How much frustration a ferromagnet on a five-coordinated hexagonal net survives, J = (−0.5, −1, J₃)

Spins 1/2 sit on an infinite five-coordinated hexagonal net. Its 3D cell has six sites (A1 to A6), and A5(−1,−1,0) is A5 shifted by (−1,−1,0) cells. Each cell's 15 bonds form three symmetry classes:
class 1, J₁ = −0.5: A1–A3, A2–A6, A4–A5 (making dimers)
class 2, J₂ = −1: A1–A2, A1–A5(−1,−1,0), A2–A4(0,−1,−1), A3–A4, A3–A6(−1,0,0), A5–A6(0,0,1) (making chains)
class 3, J₃ > 0: A1–A2(0,0,1), A1–A5(−1,−1,−1), A2–A4(0,−1,0), A3–A4(0,0,−1), A3–A6(−1,0,1), A5–A6 (making chains)
H = Σ J Sᵢ·Sⱼ counts each bond once, with ħ = 1. Bound J₃*, the largest J₃ at which the fully polarized state is a ground state.

Bounds are rounded outwards (lower ones down, upper ones up). Gaps and percentages come from the printed bounds.

Let p₁, p₂, p₃ average the singlet projector Π = 1/4 − S·S by class. A cell's energy exceeds the polarized state's by 1.5 p₁ + 6p₂ − 6J₃p₃. Three spins obey aΠ₁₂ + bΠ₂₃ ≥ Π₁₃/(1/a + 1/b) for a, b > 0, like conductances in series. The path A1–A3–A4–A5–A6(0,0,1)–A2(0,0,1) spans a class-3 bond. Sharing each ferromagnetic coupling among that path's symmetry copies gives 1/12 to each of its three class-1 bonds and 1/2 to each of its two class-2 bonds. So J₃* ≥ 1/(3 × 12 + 2 × 2) = 1/40.

To test a magnon, tilt the spins by small angles proportional to u = 4, 4, 4, 3, −3, 4 on A1, A2, A3, A4, A5, A6, changing sign with each step along the second or third axis. A bond's Π is then proportional to (Δu)², and by class Σ(Δu)² is 36, 4 × 1² = 4 and 4 × 7² + 2 × 8² = 324. So J₃* ≤ (0.5 × 36 + 4)/324 = 11/162 < 0.068.

This optimized state lies below the polarized one for J₃ over its entry, by interval arithmetic.
state | J₃* ≤
one magnon, with Bloch phases (120°, 120°, 180°) per cell | 0.053
A search for compact bound states of two, three or four magnons found none that beats one magnon.

Spread the coefficients of 1.5 p₁ + 6p₂ − 6J₃p₃ over a cluster to make an operator W, perhaps with added terms whose weights cancel over equivalent places. If W ≥ 0, then summing its symmetry copies shows that no state lies below the polarized one, so J₃* ≥ J₃. Here are five of 24 clusters tried with tuned weights, each the best trade-off of bound and simplicity in its size range, except one, picked as a weaker contrast:
I, a hexagon: A1, A2, A6, A5, A4, A3
II, a class-1 bond with four of its eight neighbours and four further sites: A1, A3, A2, A4, A6(−1,0,0), A5(−1,−1,0), A5, A6, A2(−1,0,0), A4(−1,−1,0)
III, a hexagon with six of its 18 neighbours: A1, A2, A6, A5, A4, A3, A5(0,0,−1), A6(0,0,1), A2(0,0,1), A4(0,0,−1), A2(0,1,0), A4(0,−1,0)
IV, a hexagon with six of its 16 neighbours: A1, A2, A6, A5, A6(0,0,1), A2(0,0,1), A1(0,0,1), A5(0,0,−1), A1(1,1,0), A5(−1,−1,0), A3, A4
V, a hexagon with eight of its 18 neighbours: A1, A2, A6, A5, A4, A3, A5(0,0,−1), A6(0,0,1), A2(0,0,1), A4(0,0,−1), A2(0,1,0), A4(0,−1,0), A6(−1,0,0), A5(−1,−1,0)
The table has the best J₃ at which a search by Newton's method certified each, to 0.001, with the number of free weights in brackets.
cluster | sites | equal weights | tuned weights | added pair terms | added four-site terms | gap relative to 0.053 | seconds
I | 6 | 0.024 | 0.024 (1) | 0.024 (2) | none free | 55% | 0.2
II | 10 | 0.022 | 0.024 (1) | 0.024 (2) | none free | 55% | 0.7
III | 12 | 0.019 | 0.024 (6) | 0.037 (17) | not run | 30% | 14
IV | 12 | 0.019 | 0.024 (5) | 0.038 (16) | not run | 28% | 6
V | 14 | 0.018 | 0.024 (7) | 0.040 (25) | not run | 25% | 33

At J₃ = 0.024, number the sites of I from 1 to 6 and share out these weights evenly:
Π, class 1, total 1.5: 0.5 over 1–6; 1 over 2–3, 4–5
Π, class 2, total 6: 6 over 1–2, 5–6
Π, class 3, total −0.144: −0.144 over 3–4
Interval Cholesky factorization proves W ≥ 0.0047 outside the polarized multiplet, where it vanishes, so J₃* ≥ 0.024.

The best lower bound is the table's entry for V with added pair terms, whose certificate isn't printed. So 0.040 ≤ J₃* ≤ 0.053. Cluster V closes 54% of the distance from 0.025 to 0.053. No state tried beats the single magnon's 0.053, but the bounds leave room for one.